Two-dimensional H₂⁺ at a bond length of 20, odd in x and z: bounding the mean distance from a nucleus from both sides by a moment bootstrap

An electron moves in the xz plane around two fixed nuclei on the z axis: A, of charge 1, at z = −10, and B, of charge 1, at z = 10. Its distances are a from A and b from B. E is the lowest level that is odd in x and z. In atomic units, without the constant Coulomb energy between A and B,
  H = −∇²/2 + V, with V = −1/a − 1/b.
Take it as known from a trial state that E ≤ −0.272137. The trial state's other means are not bounds, however. The task is to bound the mean distance from a nucleus in the exact state, without a basis set.

The configurations are |a − b| ≤ 20 ≤ a + b. Let c = (a² + b² − 400)/(2ab), the cosine of the angle between the directions to A and B. Also z = (a² − b²)/40. The lowest state is unique and has no nodes beyond those that its symmetry forces, so it is χ times a function of a and b that is symmetric in a and b, where χ = xz. As ∇²χ = 0, ∇²(χf) = χΔf, where Δf = ∇²f + 2∇χ·∇f/χ. Then
  |∇a|² = 1, |∇b|² = 1, ∇a·∇b = c, Δa = 20/(az) + 5/a, Δb = 5/b − 20/(bz).
The quantity to bound is the mean of O = a/2 + b/2. In the trial state, which comes from a large variational calculation, this mean is about 11.56 (computed).

Let ψ be the lowest state, ⟨X⟩ the mean of X with weight |ψ|², and g = ∇ ln(ψ/χ). For any function f, ⟨f(H − E)⟩ = 0, which after integrating by parts reads
  ⟨f|g|²/2 + f(V − E) − Δf/4⟩ = 0.
For any vector field Y, integrating by parts gives
  ⟨Y·g + div Y/2⟩ = 0,
where div includes the weight |χ|², so that div(h∇v) = ∇h·∇v + hΔv. Here Y and ∇f must stay bounded near the charges, have no jumps, and grow at most like a power, so that no boundary term is left. The bootstrap keeps a few of these identities, forgets that they come from a wave function, and allows any probability distribution of the configuration and of g that satisfies them. The bound is the most extreme mean of any allowed distribution. An identity that this distribution already satisfies can't improve it alone. One that it violates may not either, if other distributions tie with it. To prove a bound, add the identities with multipliers, so that f and Y become sums. Completing the square in g gives
  ⟨f(V − E) − Δf/4 + div Y/2 − |Y|²/(2f)⟩ ≤ 0, provided that f ≥ 0.
As f ≥ 0, this stays true with E raised to −0.272137. Call the function in these brackets U. Then if O + U ≥ C everywhere, ⟨O⟩ ≥ C, and if O − U ≤ C everywhere, ⟨O⟩ ≤ C. “Proved” means that this was verified rigorously for all configurations by Bernstein subdivision. Proved bounds are rounded outwards. Limits are for ε → 0⁺, and a vanishing probability can still add to a mean that is large there. The distributions are rounded, so they meet even the kept identities only to within about 3% of their terms.

Each round scans a list of 16 simple identities for single additions, taking each f with its matching Y. It also looks for groups, by adding all the identities up to some degree and, if they gain, dropping the least useful in turn. It sets aside additions that gain too little, are numerically doubtful, or would bring more than 6 new identities or 14 in all. Of the rest it keeps the one with the largest estimate of ln(old gap/new gap)/(n + 1), even if another has a better bound. Here n is the number of identities added, and the gap is to the trial state's mean of O. Any other additions shown are picked afterwards, and only if their bounds are worse and don't nearly tie. The tests on the distributions also come afterwards, and play no part in the choice.

First the lower bound. Start with (1) and (2):
  (1) f = 1: ⟨|g|²⟩/2 − ⟨1/a⟩ − ⟨1/b⟩ − E = 0.
  (2) Y = ∇a + ∇b: ⟨∇a·g⟩ + ⟨∇b·g⟩ + 10⟨1/(az)⟩ − 10⟨1/(bz)⟩ + 5⟨1/a⟩/2 + 5⟨1/b⟩/2 = 0.
With f = 0.6 and Y = 0.6∇a + 0.6∇b, ⟨O⟩ ≥ 10.18 is proved.

Round 1. Some of the candidate identities:
  (3) f = a + b: ⟨(a + b)|g|²⟩/2 − 5⟨1/(az)⟩ + 5⟨1/(bz)⟩ − 5⟨1/a⟩/4 − 5⟨1/b⟩/4 − 2 − ⟨a/b⟩ − ⟨b/a⟩ − E⟨a + b⟩ = 0.
  (4) Y = a∇b + b∇a: ⟨b∇a·g⟩ + ⟨a∇b·g⟩ − 10⟨a/(bz)⟩ + 10⟨b/(az)⟩ + 5⟨a/b⟩/2 + 5⟨b/a⟩/2 + ⟨c⟩ = 0.
Adding identities to those kept so far would give (computed):
  (3) and (4): ⟨O⟩ ≥ 10.90
Keep (3) and (4). Leaving one of them out would give, for example (computed):
  (3) alone: no gain (meaning under about 1% of what is left to gain)
With f = 10 + 0.2a + 0.2b and Y = (2.6 + 0.4b)∇a + (2.6 + 0.4a)∇b, ⟨O⟩ ≥ 10.86 is proved.
The allowed distribution with the smallest ⟨O⟩ is about this one (computed), which no wave function has:
  probability 0.55 at a = 17.95, b = 2.05 (between A and B, on the side of B), with g = −0.244∇a − 0.699∇b
  probability 0.45 at a = 21.95, b = 1.95 (on the axis, on the side of B), with g = −0.23∇a − 0.77∇b
  probability 0.012ε at a = 1/ε + 20, b = 1/ε (far away, on the axis, on the side of B), with g = −∇a − ∇b

Round 2. Some of the candidate identities, tested on this distribution with E = −0.272137:
  (5) f = a² + b²: ⟨(a² + b²)|g|²⟩/2 − 6 − ⟨a²/b⟩ − ⟨a⟩ − ⟨b²/a⟩ − ⟨b⟩ − E⟨a² + b²⟩ = 0.
    Here the left side tends to +∞.
  (6) Y = a²∇b + b²∇a: ⟨b²∇a·g⟩ + ⟨a²∇b·g⟩ − 10⟨a²/(bz)⟩ + 10⟨b²/(az)⟩ + 5⟨a²/b⟩/2 + 5⟨b²/a⟩/2 + ⟨ac⟩ + ⟨bc⟩ = 0.
    Here the left side tends to −∞.
  (7) Y = a²∇a + b²∇b: ⟨a²∇a·g⟩ + ⟨b²∇b·g⟩ + 10⟨a/z⟩ − 10⟨b/z⟩ + 7⟨a⟩/2 + 7⟨b⟩/2 = 0.
    Here the left side tends to −∞.
  (8) Y = a∇a + b∇b: ⟨a∇a·g⟩ + ⟨b∇b·g⟩ + 6 = 0.
    Here the left side is −5.41 − 1.41 + 6.00 ≈ −0.82.
Adding identities to those kept so far would give (computed):
  (5), (6) and (7): ⟨O⟩ ≥ 11.29
  (8): ⟨O⟩ ≥ 10.99
Keep (5), (6) and (7). Leaving one of them out would give, for example (computed):
  (5) and (7) alone: ⟨O⟩ ≥ 11.24
With f = 26.37 − 0.9a − 0.9b + 0.06a² + 0.06b² and Y = (5.13 + 0.2b + 0.001a² + 0.03b²)∇a + (5.13 + 0.2a + 0.03a² + 0.001b²)∇b, ⟨O⟩ ≥ 11.28 is proved.
The allowed distribution with the smallest ⟨O⟩ is about this one (computed), which no wave function has:
  probability 0.78 at a = 20.51, b = 2.83 (on the side of B), with g = −0.2∇a − 0.703∇b
  probability 0.22 at a = 17.7, b = 2.3 (between A and B, on the side of B), with g = −0.221∇a − 0.658∇b
  probability 0.1ε at a = 20 + ε, b = ε (at B), with g = −0.17∇a − 0.653∇b

Round 3. Some of the candidate identities, tested on this distribution with E = −0.272137:
  (9) Y = ab∇a + ab∇b: ⟨ab∇a·g⟩ + ⟨ab∇b·g⟩ − 10⟨a/z⟩ + 10⟨b/z⟩ + ⟨a(6 + c)⟩/2 + ⟨b(6 + c)⟩/2 = 0.
    Here the left side is −13.0 − 38.0 − 20.6 + 2.8 + 59.7 + 8.2 ≈ −0.9.
  (8) as above.
    Here the left side is −4.28 − 1.88 + 6.00 ≈ −0.16.
  (10) f = ab: ⟨ab|g|²⟩/2 + 5⟨a/(bz)⟩ − 5⟨b/(az)⟩ − 5⟨a/b⟩/4 − 5⟨b/a⟩/4 − ⟨a⟩ − ⟨b⟩ − ⟨c⟩/2 − E⟨ab⟩ = 0.
    Here the left side is 14.5 + 4.8 − 0.07 − 11.7 − 0.2 − 19.9 − 2.7 + 0.01 + 14.8 ≈ −0.5.
Adding identities to those kept so far would give (computed):
  (9): ⟨O⟩ ≥ 11.306
  (8): ⟨O⟩ ≥ 11.401
  (9) and (10): ⟨O⟩ ≥ 11.347
Keep (8). With f = 107.57 − 4.44a − 4.44b + 0.11a² + 0.11b² and Y = (35.23 − 2.4a − 0.18b + 0.053a² + 0.02b²)∇a + (35.23 − 0.18a − 2.4b + 0.02a² + 0.053b²)∇b, ⟨O⟩ ≥ 11.398 is proved.

Round 4. Some of the candidate identities:
  (11) f = a²b + ab²: ⟨(a²b + ab²)|g|²⟩/2 + 5⟨a²/(bz)⟩ + 10⟨a/z⟩ − 5⟨b²/(az)⟩ − 10⟨b/z⟩ − 5⟨a²/b⟩/4 − ⟨a(3 + c)⟩ − 5⟨b²/a⟩/4 − ⟨b(3 + c)⟩ − ⟨a²⟩ − 2⟨ab⟩ − ⟨b²⟩ − E⟨a²b + ab²⟩ = 0.
  (12) Y = a³∇a + b³∇b: ⟨a³∇a·g⟩ + ⟨b³∇b·g⟩ + 10⟨a²/z⟩ − 10⟨b²/z⟩ + 4⟨a²⟩ + 4⟨b²⟩ = 0.
  (13) Y = a²b∇b + ab²∇a: ⟨ab²∇a·g⟩ + ⟨a²b∇b·g⟩ − 10⟨a²/z⟩ + 10⟨b²/z⟩ + 3⟨a²⟩ + 3⟨b²⟩ + 2⟨abc⟩ = 0.
  (14) Y = a²b∇a + ab²∇b: ⟨a²b∇a·g⟩ + ⟨ab²∇b·g⟩ + 7⟨ab⟩ + ⟨a²c⟩/2 + ⟨b²c⟩/2 = 0.
Adding identities to those kept so far would give (computed):
  (9) and (10): no gain
  (10), (11) and (12): ⟨O⟩ ≥ 11.452
  (11), (13) and (14): ⟨O⟩ ≥ 11.413
  (9): no gain
Keep (10), (11) and (12). Leaving one of them out would give, for example (computed):
  (10) and (11) alone: ⟨O⟩ ≥ 11.419
  (11) and (12) alone: ⟨O⟩ ≥ 11.409
With f = 84.2 − 0.36a − 0.36b − 0.02a² − 0.64ab − 0.02b² + 0.013a²b + 0.013ab² and Y = (49.64 − 4.7a − 0.44b + 0.184a² + 0.003b² − 0.0026a³)∇a + (49.64 − 0.44a − 4.7b + 0.003a² + 0.184b² − 0.0026b³)∇b, ⟨O⟩ ≥ 11.449 is proved.

Now the upper bound. Start with (1) and (2).
No bound is found with these alone, so the search first adds (3) and (4).
With f = −32.2 + 2.6a + 2.6b and Y = (0.3 + 0.8b)∇a + (0.3 + 0.8a)∇b, ⟨O⟩ ≤ 12.14 is proved.
The allowed distribution with the largest ⟨O⟩ is about this one (computed), which no wave function has:
  probability 0.67 at a = 23.2, b = 3.2 (on the axis, on the side of B), with g = −0.078∇a − 0.518∇b
  probability 0.33 at a = 18.45, b = 1.55 (between A and B, on the side of B), with g = −0.078∇a − 0.761∇b

Round 1. Some of the candidate identities, tested on this distribution with E = −0.272137:
  (15) f = a³ + b³: ⟨(a³ + b³)|g|²⟩/2 − 15⟨a/z⟩ + 15⟨b/z⟩ − 21⟨a⟩/4 − 21⟨b⟩/4 − ⟨a³/b⟩ − ⟨a²⟩ − ⟨b³/a⟩ − ⟨b²⟩ − E⟨a³ + b³⟩ = 0.
    Here the left side is 1970 − 30 + 3 − 110 − 10 − 3950 − 470 − 1 − 8 + 2850 ≈ 240.
  (12) as above.
    Here the left side is −3570 − 10 + 410 − 6 + 1890 + 30 ≈ −1260.
  (16) Y = a³∇b + b³∇a: ⟨b³∇a·g⟩ + ⟨a³∇b·g⟩ − 10⟨a³/(bz)⟩ + 10⟨b³/(az)⟩ + 5⟨a³/b⟩/2 + 5⟨b³/a⟩/2 + 3⟨a²c⟩/2 + 3⟨b²c⟩/2 = 0.
    Here the left side is −10 − 6400 − 3560 + 0.8 + 9880 + 3 + 370 + 9 ≈ 290.
  (10) as above.
    Here the left side is 11.0 + 4.2 − 0.05 − 11.0 − 0.2 − 21.6 − 2.7 − 0.2 + 16.1 ≈ −4.5.
  (9) as above.
    Here the left side is −23.2 − 36.1 − 19.0 + 2.2 + 69.6 + 8.8 ≈ 2.3.
  (8) as above.
    Here the left side is −5.11 − 1.63 + 6.00 ≈ −0.74.
Adding identities to those kept so far would give (computed):
  (9) and (10): no gain
  (8): ⟨O⟩ ≤ 12.04
  (12), (15) and (16): ⟨O⟩ ≤ 11.64
Keep (12), (15) and (16). Leaving one of them out would give, for example (computed):
  (12) and (15) alone: ⟨O⟩ ≤ 11.89
  (15) and (16) alone: ⟨O⟩ ≤ 11.82
With f = −18.8 + 1.46a + 1.46b + 0.00413a³ + 0.00413b³ and Y = (0.94 + 0.44b + 0.00054a³ + 0.0025b³)∇a + (0.94 + 0.44a + 0.0025a³ + 0.00054b³)∇b, ⟨O⟩ ≤ 11.642 is proved.
The allowed distribution with the largest ⟨O⟩ is about this one (computed), which no wave function has:
  probability 0.4 at a = 20.1, b = 5.4 (on the side of B), with g = −0.15∇a − 0.573∇b
  probability 0.37 at a = 19.1, b = 1.6 (on the side of B), with g = −0.13∇a − 0.666∇b
  probability 0.23 at a = 21.85, b = 1.85 (on the axis, on the side of B), with g = −0.13∇a − 0.622∇b
  probability 58ε³ at a = 1/ε + 20, b = 1/ε (far away, on the axis, on the side of B), with g = −0.368∇a − 0.368∇b

Round 2. Some of the candidate identities, tested on this distribution with E = −0.272137:
  (6) as above.
    Here the left side is −3 − 259 − 175 + 0.7 + 434 + 2 + 2 + 0.4 ≈ 2.
  (7) as above.
    Here the left side is −90.5 − 8.1 + 20.6 − 3.3 + 70.5 + 11.1 ≈ 0.3.
  (10) as above.
    Here the left side is 12.9 + 4.4 − 0.08 − 10.8 − 0.2 − 20.1 − 3.2 − 0.05 + 17.4 ≈ 0.3.
  (9) as above.
    Here the left side is −14.8 − 39.6 − 20.6 + 3.3 + 61.6 + 9.8 ≈ −0.3.
  (5) as above.
    Here the left side is 89 − 6 − 174 − 20 − 0.7 − 3 + 114 ≈ −0.7.
  (8) as above.
    Here the left side is −4.10 − 1.96 + 6.00 ≈ −0.06.
Adding identities to those kept so far would give (computed):
  (6), (7), (9) and (10): ⟨O⟩ ≤ 11.599
  (9): no gain
  (5), (6) and (7): ⟨O⟩ ≤ 11.618
  (8): ⟨O⟩ ≤ 11.622
  (7): ⟨O⟩ ≤ 11.626
Keep (6), (7), (9) and (10). Leaving one of them out would give, for example (computed):
  (6), (7) and (9) alone: ⟨O⟩ ≤ 11.612
  (6), (7) and (10) alone: ⟨O⟩ ≤ 11.607
With f = −10.38 − 0.67a − 0.67b + 0.17ab + 0.00521a³ + 0.00521b³ and Y = (−2.454 − 1.13b + 0.01a² + 0.05ab + 0.054b² + 0.00023a³ + 0.0021b³)∇a + (−2.454 − 1.13a + 0.054a² + 0.05ab + 0.01b² + 0.0021a³ + 0.00023b³)∇b, ⟨O⟩ ≤ 11.601 is proved.
One more round was tried, but did not end in a better proved bound.

Together, 11.449 ≤ ⟨O⟩ ≤ 11.601.